Is there a gap in a qubit chain with the move 1011 ↔ 1111?

Each site of an infinite chain has the states |0⟩, |1⟩, and H = Σhᵢ, where hᵢ acts on 4 consecutive sites as P₁ + (1/2)P₂, with orthogonal projectors on
P₁: |1011⟩ − 2|1111⟩
P₂: the span of |0101⟩, |1100⟩, |1101⟩
Bound Δ, the infimum of the positive spectrum over all finite defects and domain walls between zero-energy states.

All bounds are rounded outwards (lower ones down, upper ones up). The percentage width comes from the printed bounds, as does the percentage after “at least”, which is rounded down.

Up to period 3, the repeating patterns on which no term acts are 0 and 001.

Upper bounds. H maps a finite defect in such patterns only to other shapes and positions of it, and any positive level among these is at least Δ. A search of thousands of defects for low levels gave these examples:
- …000 10110011 000… and …000 11110011 000… form a closed class, which stays in place. On it 10H = [[17,−4], [−4,18]]. Here the lowest level is (35 − √65)/20 ≤ 1.347.
- …000 1011 000… and …000 1111 000… form a closed class, which stays in place. On it 10H = [[12,−4], [−4,13]]. Here the lowest level is (25 − √65)/20 ≤ 0.8469.
- …000 11 000… cannot move. On it H = 1/2.

On 5 sites, h₁+h₂ splits the strings on which it acts into connected classes:
00101 (and 9 more with this spectrum): 1/2
01011 01111: [[7,−4], [−4,8]]/10, characteristic polynomial 10x² − 15x + 4, eigenvalues (15 − √65)/20, (15 + √65)/20
10110 11110: [[1,−2], [−2,4]]/5, eigenvalues 0, 1
10111 11011 11111: [[2,0,−4], [0,7,−4], [−4,−4,16]]/10, characteristic polynomial 50x³ − 125x² + 63x − 4, eigenvalues 0.0740, 0.588, 1.84

On 7 sites, h₁+h₂+h₃+h₄ has these lowest classes:
0000101 (and 39 more with this spectrum): 1/2
0001011 0001111 (and 2 more with this spectrum): [[7,−4], [−4,8]]/10, characteristic polynomial 10x² − 15x + 4, eigenvalues (15 − √65)/20, (15 + √65)/20
0010111 0011011 0011111 (and 1 more with this spectrum): [[7,0,−4], [0,7,−4], [−4,−4,16]]/10, characteristic polynomial (10x − 7)(10x² − 23x + 8), eigenvalues (23 − √209)/20, 7/10, (23 + √209)/20
1010110 1011110 1101110 1110110 1111110: [[7,−4,0,0,0], [−4,10,0,0,−4], [0,0,7,0,−4], [0,0,0,7,−4], [0,−4,−4,−4,24]]/10, characteristic polynomial (10x − 7)(500x⁴ − 2400x³ + 3505x² − 1881x + 328), eigenvalues 0.368, 0.549, 7/10, 1.22, …
1010111 1011011 1011111 1101011 1101111 1110111 1111011 1111111: [[7,0,−4,0,0,0,0,0], [0,9,−4,0,0,0,−4,0], [−4,−4,18,0,0,0,0,−4], [0,0,0,12,−4,0,0,0], [0,0,0,−4,15,0,0,−4], [0,0,0,0,0,7,0,−4], [0,−4,0,0,0,0,15,−4], [0,0,−4,0,−4,−4,−4,32]]/10, eigenvalues 0.443, 0.629, 7/10, 0.905, …
1011000 1111000 (and 2 more with this spectrum): [[7,−4], [−4,13]]/10, eigenvalues 1/2, 3/2

A short certificate, checked exactly, is M = 0.4{h₁,h₂} + 0.6{h₂,h₃} + 0.85{h₁,h₃} + 0.15{h₂,h₄} + {h₁,h₄} + ΣᵢΣ_P aᵢ(P) g(P) Pᵢ ≥ 0, where h = Σg(P) P:
projector | g | a₁, a₂, a₃, a₄ | g − Σa
P₁ | 1 | 0, −0.05, 0.6, 0.05 | 0.4
P₂ | 1/2 | 0.01, 0.07, 0.01, 0.01 | 0.4
The anticommutators have total weight 1 at each distance up to 3, as in H², and farther terms commute and have products ≥ 0. So the translates of M add up to at most H² − 0.4H, and Δ ≥ 0.4.

Lower bounds. Let εₘ be the least nonzero level of m consecutive terms with open ends. Terms more than 3 apart commute, so their products are ≥ 0, and ‖h‖ ≤ 1. Squaring the block and adding its translates, as Knabe did, then gives Δ ≥ (mεₘ − 3²)/(m − 3), which no length below makes positive. More flexibly, a semidefinite program makes Σᵢⱼhᵢhⱼ/(m − |i − j|) − γΣhᵢ/m + Y⊗1 − 1⊗Y ≥ 0 on the block, where Y acts on the excited states of m − 1 terms, within each class of strings that they connect. Over all translates Y cancels and only distant products are missing, so H² ≥ γH and Δ ≥ γ.
m | largest matrix | εₘ ≥ | in the class of | unknowns in Y | γ | seconds
4 | 8 | 0.3468 | 0001011 | 61 | 0.499999 | 0.2
5 | 13 | 0.3468 | 00001011 | – | not run | 0.04
6 | 21 | 0.3468 | 000001011 | – | not run | 0.07
7 | 34 | 0.3468 | 0000001011 | – | not run | 0.1
8 | 55 | 0.3468 | 00000001011 | – | not run | 0.2
9 | 89 | 0.3468 | 000000001011 | – | not run | 0.2

What mattered at m = 4. Each version of that inequality is limited by a worst block state (uncertified), whose products at distance 0, 1, … add up to about the best γ, in units of its energy. With Y = 0 it has ≈0, 25, 59, 16% of its energy on successive terms (averaged over degenerate states), whereas Y forces equal shares.
version | % of its energy in the leading parts of h | products by distance | γ
Y = 0 | P₂: 75, P₁: 25 | 0.623, −0.363, ≈0, ≈0 | 0.259
full | P₂: 100 | 0.500, ≈0, ≈0, ≈0 | 0.499999

So 0.499999 ≤ Δ ≤ 1/2, a width of under 0.001% of the upper bound. The level ε₉ ≤ 0.3469, with ≈0, ≈0, ≈0, ≈0, ≈0, ≈0, 33, 56, 11% of its energy on successive terms (averaged over its degenerate states), lies at least 30% below Δ: the ends put it inside the bulk gap.